Choosing N-representability conditions beyond P, Q and G: 6 electrons in 5 orbitals of the singlet [CH]NCl with its C–N bond stretched to 1.40 Å

The singlet CH₂ClN (SMILES [CH]NCl), with its C–N bond stretched from 1.20 to 1.40 Å. Bond lengths in Å: N–Cl 2.00. We keep 6 electrons in 5 localized RHF/cc-pVDZ orbitals, and freeze the other 26. Filled in the mean field: 1 = σ(N–Cl), 2 = π(C–N), 3 = sp(C). Empty: 4 = σ*(N–Cl), 5 = π*(C–N).

H = Σ h_pq E_pq + ½ Σ (pq|rs)(E_pq E_rs − δ_qr E_ps), where E_pq = a_p†a_q + b_p†b_q, and a and b annihilate up and down electrons. Our bounds are for this finite model, defined by these rounded integrals, with h_pq = h_qp, (pq|rs) = (qp|rs) = (rs|pq) and all others zero. All energies are in millihartree.
h11 = −2383, h22 = −2550, h33 = −2230, h44 = −2101, h55 = −2096, h13 = 217, h14 = −413, h25 = 129, h34 = 48
(11|11) = 517, (11|22) = 397, (11|33) = 245, (11|44) = 476, (11|55) = 284, (22|22) = 576, (22|33) = 349, (22|44) = 455, (22|55) = 426, (33|33) = 591, (33|44) = 306, (33|55) = 493, (44|44) = 507, (44|55) = 340, (55|55) = 551
(12|12) = 15, (13|13) = 16, (14|14) = 144, (15|15) = 5, (23|23) = 12, (24|24) = 18, (25|25) = 100, (34|34) = 57, (35|35) = 57, (45|45) = 10
(11|13) = −8, (11|14) = 19, (11|25) = −77, (11|34) = −69, (22|13) = −50, (22|14) = 144, (22|25) = −101, (22|34) = −30, (33|13) = −20, (33|14) = 61, (33|25) = 71, (33|34) = 105, (44|13) = −26, (44|14) = 81, (44|25) = −87, (44|34) = −56, (55|13) = −28, (55|14) = 85, (55|25) = 54, (55|34) = 59
(12|15) = −7, (12|23) = −6, (12|24) = 14, (12|45) = −9, (13|14) = −43, (13|25) = 13, (13|34) = 2, (14|25) = −45, (14|34) = −4, (15|23) = 1, (15|24) = −8, (15|35) = −5, (15|45) = 4, (23|24) = −4, (23|35) = 22, (23|45) = 9, (24|35) = 7, (24|45) = −8, (25|34) = 51, (35|45) = 13

How cheaply can we bound the energy E of the lowest singlet to within 0.3? The variational 2-RDM (two-electron reduced density matrix) lower bound, or bootstrap, is a semidefinite program. Its unknowns are the one- and two-body moments (expectation values), and it minimizes ⟨H⟩ under conditions that the true state meets. The moments that it finds, the minimizer, need not be those of any state. They can be taken real, and averaged over spin rotations and the changes of orbitals' signs that leave H unchanged. We start with the sum rules ⟨N⟩ = 6, ⟨E_pq N⟩ = 6⟨E_pq⟩ and ⟨S²⟩ = 0, and with ⟨O†O⟩ ≥ 0 for every O that removes two electrons (the P condition), adds two (Q) or moves one (G). At each step we try further conditions, going on to larger ones, up to a limit, if none gains much. We shortlist them by their results, and from that list keep the cheapest that meets the target, or else the cheapest that gains at least nine tenths as much as the best.

For orbital 1, say, α1 = a1†a1, β1 = b1†b1, α1′ = 1 − α1, n1 = E11, m1 = 2 − n1, S1 is its spin, and z1, s1 and d1 project on zero, single and double occupation. A configuration lists the number of electrons in each orbital. The upper bound comes from a trial state, here the lowest singlet eigenvector, at −8827.165. Its main configurations, with their weights rounded down, are 22200 89.7%, 21111 2.9%, 02220 1.7%, 21201 1.2%, 20202 1.2%, 22110 0.96%. Numbers are computed in floating point unless they are called proved. Proved bounds are rounded outwards. Unproved energies and gains can be off by 1 in their last digit, as we round them so that they add up. Working uses the printed numbers, an expectation value given without working uses the unrounded moments, and a 0 may be a small number rounded.

Step 1. P, Q and G give −8833.314, which leaves a gap of 6.149. We show a few of the moments, rounded, in units of 10⁻⁴. We mostly pick ones that differ a lot from the trial state's, or that a test below depends on.
moment | meaning | trial state | minimizer
z3 | sp(C) empty | 124 | 171
m1n5 | holes in σ(N–Cl) times electrons in π*(C–N) | 70 | 369
m3n4 | holes in sp(C) times electrons in σ*(N–Cl) | 649 | 1109
n4n5 | electrons in σ*(N–Cl) times electrons in π*(C–N) | 427 | 1043
S3·S4 | spin correlation of sp(C) and σ*(N–Cl) | −268 | −365
E43 | an electron from sp(C) to σ*(N–Cl) | −1482 | −1557
E52 | an electron from π(C–N) to π*(C–N) | 1553 | 1589
Against the trial state, the minimizer changes the terms of H that move no electrons by +11.11. Among the others, it saves most on moving an electron from sp(C) to σ*(N–Cl) (−3.68), then an electron from π(C–N) to π*(C–N) (−3.20), then a pair from π(C–N) to π*(C–N) (−2.70).
With K = n4 + n5 electrons excited, ⟨K(K − 1)⟩/⟨K⟩ would be 1 for double excitations alone. It is 0.96 in the trial state and 1.46 in the minimizer, whose excitations come in larger bunches.

Erdahl's T1 condition is ⟨O†O + OO†⟩ ≥ 0 for any sum O of products of three annihilators. The three-body terms cancel. T2 is like T1, but for products of a creator followed by two annihilators. The negative eigenvalues of the whole T1 matrix, over spin orbitals, add up to −1201 in those units, with most weight on products of the orbitals 345 (12%), 344 (12%), 235 (10%) and 255 (9%). Those of T2 add up to −8918, led by 1†34 (5%), 2†34 (5%), 2†35 (4%) and 3†25 (4%).

To find the numbered tests, we scan thousands of simple inequalities at the minimizer, and pick a few that it breaks, favouring short ones with a large estimated gain. For contrast, we sometimes add one that it meets.

(1) This tests the amplitude for moving two electrons from π(C–N) and σ*(N–Cl) to sp(C) and π*(C–N) with the T2 operators u = b3†a3a4, v = b2†a3a5 and w = b3†a2a5, writing (u,v) for ⟨u†v + vu†⟩.
(u,u) = ⟨α3β3′α4 + α3′β3α4′⟩ = ⟨α3′ − α3′β3′ − α3′α4 + β3′α4⟩ = 408 − 171 − 399 + 156 = −6, which is already impossible
(v,v) = ⟨β2′α3α5 + β2α3′α5′⟩ = ⟨α3′ − β2′α3′ + β2′α5 − α3′α5⟩ = 408 − 204 + 215 − 209 = 210
(w,w) = ⟨α2β3′α5 + α2′β3α5′⟩ = ⟨α2′ − α2′β3′ − α2′α5 + β3′α5⟩ = 472 − 204 − 472 + 281 = 77
(u,v) = ⟨−a5†b3†b2a4⟩ = 71
(u,w) = ⟨a2†a5†a4a3⟩ = −2
(v,w) = ⟨−a3†b3†b2a2⟩ = −134
For O = 2u − v − w, (O,O) = 4(−6) + 210 + 77 − 4(71) − 4(−2) + 2(−134) = −281, which is impossible. The trial state gives 143. Mixing in 281/424 ≈ 66% of the trial state would repair it, so alone it can close at most that much of the gap.

(2) W = 2 S3·S4 + S2·S3 vanishes unless sp(C) has an unpaired electron. If only orbital 4 has one too, W ≥ −3/2, and if only 2 has, W ≥ −¾. If both have, W is ¾ in the quartet and −¾ ± ½√3 in the doublets. So, rounding down, W ≥ −(13/8) s3.
⟨(13/8) s3 + 2 S3·S4 + S2·S3⟩ = (13/8)(473) + 2(−365) + (−114) ≈ −75, which is impossible. The trial state gives 55. So alone it can close at most 75/130 ≈ 58% of the gap.

T2′ extends T2 by letting each of its two squares add its own single annihilators, on any of the same orbitals, to O. Braces limit O to some orbitals. Three sets in braces give the orbitals for each of O's three factors. Doublet or quartet limits O to that spin.
A condition's cost is its number of Lagrange multipliers: one for an equation or inequality, and r(r + 1)/2 for each spin block with r rows, which makes 1000 for P, Q and G. Its least eigenvalue is that of its matrix at the current minimizer, in the moments' units, with a row for each distinct product of operators. Its gain is the rise in the bound when we add it and solve again.
To search for good orbitals for a type of condition, we estimate the gains of many choices, solve with up to three of the most promising, and list the best. Other candidates may just take the orbitals of a numbered test. In all we solve with 19 conditions, and list 10.
condition | cost | least eigenvalue | gain
(1) alone | 1 | – | 0.428
(2) alone | 1 | – | 0.217
T1 on {1,2} | 3 | 9077 | 0.000
(1) with any coefficients | 6 | −48 | 0.438
T2′ on {3}†{3}{4} | 22 | −7.0 | 0.017
T1 on {2,3,5} | 37 | −44 | 0.337
T2 on {1,3} | 39 | −11 | 0.034
quartet T2 on {2,3,4} | 45 | −51 | 0.567
(2) for every choice of orbitals | 60 | – | 0.218
quartet T2 on {1,2,3}†{2,4,5}{3,4,5} | 171 | −75 | 1.582
We keep quartet T2 on {1,2,3}†{2,4,5}{3,4,5}, and the gap falls to 4.567.

Step 2.
moment | meaning | trial state | minimizer
m1m3 | holes in σ(N–Cl) times holes in sp(C) | 30 | 239
m1n4 | holes in σ(N–Cl) times electrons in σ*(N–Cl) | 814 | 942
m1n5 | holes in σ(N–Cl) times electrons in π*(C–N) | 70 | 326
E43 | an electron from sp(C) to σ*(N–Cl) | −1482 | −1542
E51E42 | electrons from σ(N–Cl) to π*(C–N) and from π(C–N) to σ*(N–Cl) | −250 | 220
⟨K(K − 1)⟩/⟨K⟩ is 1.24, against 0.96 in the trial state.

The negative eigenvalues of T1 add up to −715, led by 144 (10%), 344 (10%), 235 (9%) and 345 (8%). Those of T2 add up to −4452, led by 3†14 (5%), 1†34 (4%), 4†35 (4%) and 4†45 (4%).

(3) This tests the amplitude for moving an electron from sp(C) to σ*(N–Cl) with the T2 operators u = b3†a1a4, v = b4†a1a4 and w = b2†a2a4.
(u,u) = ⟨α1β3′α4 + α1′β3α4′⟩ = ⟨α1′ − α1′β3′ − α1′α4 + β3′α4⟩ = 245 − 63 − 244 + 117 = 55
(v,v) = ⟨α1α4β4′ + α1′α4′β4⟩ = ⟨α4 − α1′α4 + α1′β4 − α4β4⟩ = 524 − 244 + 227 − 278 = 229
(w,w) = ⟨α2β2′α4 + α2′β2α4′⟩ = ⟨α2′ − α2′β2′ − α2′α4 + β2′α4⟩ = 436 − 169 − 105 + 167 = 329
(u,v) = ⟨b4†b3α1′ − b4†b3α4⟩ = −17 − 98 = −115
(u,w) = ⟨−a2†b3†b2a1⟩ = 51
(v,w) = ⟨−a2†b4†b2a1⟩ = 31
For O = 4u + 2v − w, (O,O) = 16(55) + 4(229) + 329 + 16(−115) − 8(51) − 4(31) = −247, which is impossible. The trial state gives 558.

We solve with 31 conditions, and list 12. From a long list like this one we also drop some at random, but never the best of all.
condition | cost | least eigenvalue | gain
(3) with any coefficients | 6 | −13 | 0.036
T1 on {1,3,4} | 37 | −38 | 0.293
T2 on {1,2} | 39 | 13 | 0.000
quartet T2 on {2,3,4} | 45 | −1.2 | 0.002
quartet T2 on {1,3,4} | 45 | −25 | 0.313
T2′ on {1,3,4}†{1}{4} | 84 | −11 | 0.035
(3) for every choice of orbitals | 120 | – | 0.032
T1 on {1,2,3,4} | 220 | −43 | 0.435
T2 on {1,2,3,4}†{4}{1,2,3} | 378 | −28 | 0.257
T2′ on {1,3,4} | 606 | −70 | 0.744
T2 on {1,3,4}†{3,4}{1,2,5} | 837 | −53 | 0.768
all of T1 | 875 | −75 | 2.439
The last addition has cut the gain of quartet T2 on {2,3,4} from 0.567 to 0.002. We keep all of T1, and the gap falls to 2.128.

Step 3. The unit is now 10⁻⁵.
moment | meaning | trial state | minimizer
d4 | σ*(N–Cl) doubly occupied | 2580 | 2816
n5 | electrons in π*(C–N) | 9132 | 10042
m1n5 | holes in σ(N–Cl) times electrons in π*(C–N) | 704 | 1824
E52 | an electron from π(C–N) to π*(C–N) | 15527 | 16443
E42E54 | electrons from π(C–N) to σ*(N–Cl) and from σ*(N–Cl) to π*(C–N) | −418 | −1108

The negative eigenvalues of T2 add up to −9187, led by 3†14 (6%), 1†14 (4%), 2†35 (4%) and 5†25 (4%).

(4) X = α2′ + α3′ − α5 takes integer values, so X(X − 1) ≥ 0.
⟨½X(X − 1)⟩ = ⟨α5 + α2′α3′ − α2′α5 − α3′α5⟩ = 5, so it holds. The trial state gives 12.5.

(5) This tests the amplitude for moving an electron from π(C–N) to π*(C–N) with the T2 operators u = b4†a3a4, v = b2†a2a3, w = b2†a3a5 and x = b4†a1a4.
(u,u) = ⟨α3α4β4′ + α3′α4′β4⟩ = ⟨α4 − α3′α4 + α3′β4 − α4β4⟩ = 386
(v,v) = ⟨α2β2′α3 + α2′β2α3′⟩ = ⟨β2′ − α2′β2′ + α2′α3′ − β2′α3′⟩ = 1912
(w,w) = ⟨β2′α3α5 + β2α3′α5′⟩ = ⟨α3′ − β2′α3′ + β2′α5 − α3′α5⟩ = 2423
(x,x) = ⟨α1α4β4′ + α1′α4′β4⟩ = ⟨α4 − α1′α4 + α1′β4 − α4β4⟩ = 2121
(u,v) = ⟨a2†b4†b2a4⟩ = −555
(u,w) = ⟨−a5†b4†b2a4⟩ = −247
(u,x) = ⟨a3†a1α4 − a3†a1β4⟩ = 619
(v,w) = ⟨−a5†a2β2′ + a5†a2α3′⟩ = 1986
(v,x) = 0
(w,x) = 0
For O = 4u + 3v − 2w − x, (O,O) = 16(386) + 9(1912) + 4(2423) + 2121 + 24(−555) − 16(−247) − 8(619) − 12(1986) − 6(0) + 4(0) = −2955, which is impossible. The trial state gives 2310. So alone it can close at most 2955/5265 ≈ 56% of the gap.

We can ask that a few orbitals have a positive reduced density matrix, with only the electron numbers and spins that the other orbitals can complete. Its higher moments are new unknowns, shared with any other condition on those orbitals. A density matrix has a row for each allowed state. Higher moments are chosen to make the least eigenvalue as large as possible, even where kept conditions share them.
We solve with 28 conditions, and list 12.
condition | cost | least eigenvalue | gain
(5) alone | 1 | – | 0.072
(5) with any coefficients | 10 | −100 | 0.076
T2 on {1,2} | 39 | 243 | 0.000
T2′ on {1,2} | 81 | 243 | 0.000
quartet T2 on {1,2,3,5} | 300 | −51 | 0.177
density matrix of {2,3,4,5} | 475 | −21 | 1.171
T2 on {1,3,4}†{3,4}{1,2,5} | 837 | −93 | 0.071
T2′ on {1,2,3,4}†{4,5}{2,4,5} | 981 | −90 | 0.222
quartet T2 | 1275 | −186 | 0.648
T2′ on {2,3,4}†{1,2,3}{2,3,4,5} | 2863 | −206 | 0.184
T2′ on {2,3,4,5} | 2928 | −211 | 0.282
T2′ on {1,2,3,4}†{1,3,4,5}{1,2,3,4,5} | 6491 | −386 | 1.497
We keep T2′ on {1,2,3,4}†{1,3,4,5}{1,2,3,4,5}, and the gap falls to 0.631.

We stop here, as the conditions have grown too costly.

These three additions cost 7537, and fall short of the target. Leaving out each addition in turn would lose 0.000, 0.198 and 1.497. For comparison, P, Q and G would leave 2.470 with all of T1 at a cost of 875, or 0.195 with all of T2′ at a cost of 10455.

For the conditions that we kept, the Lagrange multipliers write H as a constant plus terms with nonnegative expectation values (a sum-of-squares certificate, too long to print). Rounding them and the trial state, checking in exact arithmetic and rounding the result outwards proves −8827.796 ≤ E ≤ −8827.164.
Evaluating the certificate in the trial state shows where the remaining gap is, rounded so as to add up: 0.014 in Q, 0.333 in G, 0.048 in all of T1 and 0.236 in T2′ on {1,2,3,4}†{1,3,4,5}{1,2,3,4,5}. The other conditions have under 0.001 each.